Ranking 4 shapes of H₆⁵⁺

Shape I: Sites 1–6 are fixed in the xy plane at (0,0), (1,1), (3,1), (4,2), (6,2) and (8,2), with x in units of 0.45 and y in units of 0.45√3.
Shape II: Sites 1–6 are fixed in the xy plane at (0,0), (1,1), (2,0), (3,1), (5,1) and (6,0), with x in units of 0.45 and y in units of 0.45√3.
Shape III: Sites 1–6 are fixed in the xy plane at (0,2), (1,1), (2,0), (2,2), (3,3) and (4,4), with x in units of 0.45 and y in units of 0.45√3.
Shape IV: Sites 1–6 are fixed in the xy plane at (0,0), (2,0), (3,1), (5,1), (7,1) and (9,1), with x in units of 0.45 and y in units of 0.45√3.
Each site holds a proton. An electron in ℝ³ has H = −½Δ − Σ Zᵢ/rᵢ in atomic units, Zᵢ being the 6 charges and rᵢ its distances to them. How do I, II, III and IV rank by the ground energy E, and by E + U with the nuclear repulsion U?

Bounds are rounded outwards (lower ones down, upper ones up). Differences and the percentage come from the printed bounds.

First, each one's point group, its repulsion, and the upper bound from an atomic orbital exp(−Zᵢrᵢ) on the best site:
I (Cs): U = 5/0.9 + 3/√2.43 + 1/1.8 + 3/√5.67 + 1/√9.72 + 1/√10.53 + 1/√15.39 is in [10.1793, 10.1794]. Site 3 feels the potential 2/0.9 + 2/1.56 + 1/2.38 ≈ 3.92, and gives E ≤ −3.56.
II (Cs): U = 7/0.9 + 3/√2.43 + 2/1.8 + 2/√5.67 + 1/2.7 is in [12.0236, 12.0237]. Site 4 feels the potential 3/0.9 + 2/1.56 ≈ 4.62, and gives E ≤ −3.92.
III (Cs): U = 6/0.9 + 2/√2.43 + 3/1.8 + 2/√5.67 + 1/2.7 + 1/√10.53 is in [11.1347, 11.1348]. Site 4 feels the potential 3/0.9 + 1/1.56 + 1/1.8 ≈ 4.53, and gives E ≤ −3.86.
IV (Cs): U = 5/0.9 + 2/√2.43 + 2/1.8 + 2/√5.67 + 1/2.7 + 2/√10.53 + 1/√17.01 is in [10.0187, 10.0188]. Site 4 feels the potential 2/0.9 + 1/1.56 + 1/1.8 + 1/2.38 ≈ 3.84, and gives E ≤ −3.51.

By Lieb's monotonicity theorem, E can't fall if none of the 15 distances shrinks.
E(I) ≤ E(IV): going from one to the other stretches R₁₅ from 3.12 to 3.24, R₁₆ from 3.92 to 4.12, R₃₅ from 1.56 to 1.8 and R₃₆ from 2.38 to 2.7.
E(II) ≤ E(I): going from one to the other stretches R₁₃ from 0.9 to 1.56, R₁₄ from 1.56 to 2.38, R₁₅ from 2.38 to 3.12, R₁₆ from 2.7 to 3.92, R₂₄ from 0.9 to 1.56, R₂₅ from 1.8 to 2.38 and 3 more.
E(II) ≤ E(III): sending II's sites 1–6 to III's 3, 2, 1, 4, 5, 6 stretches R₁₃ from 0.9 to 1.8, R₁₆ from 2.7 to 3.24, R₂₆ from 2.38 to 2.7, R₃₆ from 1.8 to 2.38 and R₄₆ from 1.56 to 1.8.

Write E = −k²/2. Relative to −½Δ + k²/2, each k/rᵢ has the eigenvalue 1/n on the nth shell of Sturmians (hydrogen orbitals with exponent k) about its site. Raising these to 1/(N+1) past shell N can only strengthen the attraction, and dropping them only weaken it, so finite matrices enclose E (Birman–Schwinger). The table has these enclosures, and how many of the 6 pairs they order.
N | I | II | III | IV | by E | by E+U | time
2 | [−4.86, −3.02] | [−5.35, −3.76] | [−5.16, −3.47] | [−4.82, −2.95] | 0 | 0 | 0.1 s
4 | [−4.32, −3.98] | [−4.98, −4.77] | [−4.73, −4.46] | [−4.25, −3.88] | 5 | 5 | 0.2 s
6 | [−4.263, −4.196] | [−4.943, −4.906] | [−4.688, −4.640] | [−4.188, −4.111] | 6 | 6 | 0.3 s
8 | [−4.253, −4.230] | [−4.938, −4.924] | [−4.681, −4.664] | [−4.177, −4.151] | 6 | 6 | 1.1 s
10 | [−4.250, −4.239] | [−4.9352, −4.9287] | [−4.6783, −4.6705] | [−4.173, −4.161] | 6 | 6 | 4.3 s

With the best bounds above, the differences in E are III − II in [0.250, 0.265], I − III in [0.420, 0.440] and IV − I in [0.066, 0.089]. So II < III < I < IV. The widest enclosure is 1.6% of the least difference between II and IV, 0.7557. The differences in E + U are I − IV in [0.071, 0.095], III − I in [0.516, 0.535] and II − III in [0.624, 0.639]. So IV < I < III < II.